Intermediate Hamiltonians for a sum of two powers in two dimensions

In the continuum in two dimensions, H = −∇² + V(r) (ħ = 1, mass ½), with V(r) = r³ + 15√r. Bound the lowest level E with |m| = 1 and with |m| = 2, by splitting off a solvable harmonic Hamiltonian H₀ and projecting the rest on N functions. Errors, in brackets, are relative to the kinetic energy.

Bounds are rounded outwards (lower ones down, upper ones up). Errors come from the printed numbers.

Write H = H₀ + W with W > 0. By Cauchy–Schwarz, W ≥ Σ|i⟩(B⁻¹)ᵢⱼ⟨j| for any N functions, where Bᵢⱼ = ⟨i|1/W|j⟩. Bazley takes H₀'s lowest eigenstates, so the levels are bounded below by those of an N×N matrix, but capped at the first level of H₀ that is left out. Ritz's upper bound uses ⟨i|W|j⟩ in place of B⁻¹. Integrals and eigenvalues are enclosed in interval arithmetic, and errors are measured from the middle of a validated node count's interval. The tables give that matrix's lowest eigenvalue, the cap, and the resulting bounds.

For |m| = 1, 19.32441 < E < 19.32442, with a kinetic energy near 4.78, and the next level is between 27.85708 and 27.85709, with a kinetic energy near 8.59. The base potential 4r² leaves W = 15√r − 4r² + r³. H₀'s levels begin 8, 16 and 24, and its first two reduced radial functions are r^(3/2) e^(−r²) and (1 − r²)r^(3/2) e^(−r²). In the first, ⟨1/W⟩ ≈ 0.08837074, whose inverse 11.31596 replaces ⟨W⟩ ≈ 11.4661. For N = 2, with normalized functions, B ≈ [[0.0883707, 0.00788784], [0.00788784, 0.0860476]] and B⁻¹ ≈ [[11.4093, −1.04587], [−1.04587, 11.7173]].
N | matrix's lowest | cap | lower | Ritz | lower, next level
1 | 19.31596 | 16 | 16.00 (70%) | 19.47 (3.0%) | 16.0 (138%)
2 | 19.2797 | 24 | 19.279 (0.95%) | 19.362 (0.79%) | 24.00 (45%)
3 | 19.2921 | 32 | 19.292 (0.68%) | 19.339 (0.31%) | 27.803 (0.63%)
4 | 19.3037 | 40 | 19.303 (0.45%) | 19.3302 (0.12%) | 27.813 (0.51%)
6 | 19.31508 | 56 | 19.3150 (0.20%) | 19.3259 (0.031%) | 27.837 (0.23%)
The cap sets the lower bound on E at N = 1.

Lowering the base to 4r² − 12 makes W more nearly constant, but lowers the caps. In its lowest state, ⟨1/W⟩ ≈ 0.0427331, whose inverse 23.4011 replaces ⟨W⟩ ≈ 23.4661. For N = 2, with normalized functions, B ≈ [[0.042733081, 0.0017714055], [0.0017714055, 0.042050276]] and B⁻¹ ≈ [[23.44201, −0.9875156], [−0.9875156, 23.82266]].
N | matrix's lowest | cap | lower | Ritz | lower, next level
1 | 19.4011 | 4 | 4.0 (321%) | 19.47 (3.0%) | 4.0 (278%)
2 | 19.32722 | 12 | 12.00 (153%) | 19.362 (0.79%) | 12.0 (185%)
3 | 19.31911 | 20 | 19.3191 (0.11%) | 19.339 (0.31%) | 20.00 (91%)
4 | 19.31937 | 28 | 19.3193 (0.11%) | 19.3302 (0.12%) | 27.8498 (0.085%)
6 | 19.32162 | 44 | 19.3216 (0.059%) | 19.3259 (0.031%) | 27.8515 (0.065%)
The cap sets the lower bound on E at N = 1 and 2.
The lowered base gives the better lower bound on E at N = 3, 4 and 6.

For |m| = 2, 24.071623 < E < 24.071624, with a kinetic energy near 6.61, and the next level is between 32.32595 and 32.32596, with a kinetic energy near 10.7. With the base 4r², H₀'s levels begin 12, 20 and 28, and its first two reduced radial functions are r^(5/2) e^(−r²) and (1 − 2r²/3)r^(5/2) e^(−r²). In the first, ⟨1/W⟩ ≈ 0.0827932, whose inverse 12.07829 replaces ⟨W⟩ ≈ 12.1337. For N = 2, with normalized functions, B ≈ [[0.0827932, 0.00456147], [0.00456147, 0.0816580]] and B⁻¹ ≈ [[12.1156, −0.676784], [−0.676784, 12.2840]].
N | matrix's lowest | cap | lower | Ritz | lower, next level
1 | 24.07829 | 20 | 20.00 (62%) | 24.134 (0.94%) | 20.0 (115%)
2 | 24.0599 | 28 | 24.059 (0.19%) | 24.085 (0.20%) | 28.0 (40%)
3 | 24.06304 | 36 | 24.0630 (0.13%) | 24.0767 (0.077%) | 32.306 (0.19%)
4 | 24.06673 | 44 | 24.0667 (0.074%) | 24.0735 (0.028%) | 32.309 (0.16%)
6 | 24.06992 | 60 | 24.0699 (0.026%) | 24.07198 (0.0054%) | 32.3199 (0.057%)
The cap sets the lower bound on E at N = 1.

Lowering the base to 4r² − 12 makes W more nearly constant, but lowers the caps. In its lowest state, ⟨1/W⟩ ≈ 0.0414805, whose inverse 24.1077 replaces ⟨W⟩ ≈ 24.1337. For N = 2, with normalized functions, B ≈ [[0.04148051, 0.001117391], [0.001117391, 0.04112488]] and B⁻¹ ≈ [[24.12537, −0.6555026], [−0.6555026, 24.33399]].
N | matrix's lowest | cap | lower | Ritz | lower, next level
1 | 24.1077 | 8 | 8.0 (243%) | 24.134 (0.94%) | 8.0 (227%)
2 | 24.07335 | 16 | 16.00 (122%) | 24.085 (0.20%) | 16.0 (153%)
3 | 24.07041 | 24 | 24.000 (1.1%) | 24.0767 (0.077%) | 24.0 (78%)
4 | 24.07040 | 32 | 24.0704 (0.019%) | 24.0735 (0.028%) | 32.00 (3.0%)
6 | 24.071064 | 48 | 24.07106 (0.0085%) | 24.07198 (0.0054%) | 32.3241 (0.017%)
The cap sets the lower bound on E at N = 1, 2 and 3.
The lowered base gives the better lower bound on E at N = 4 and 6.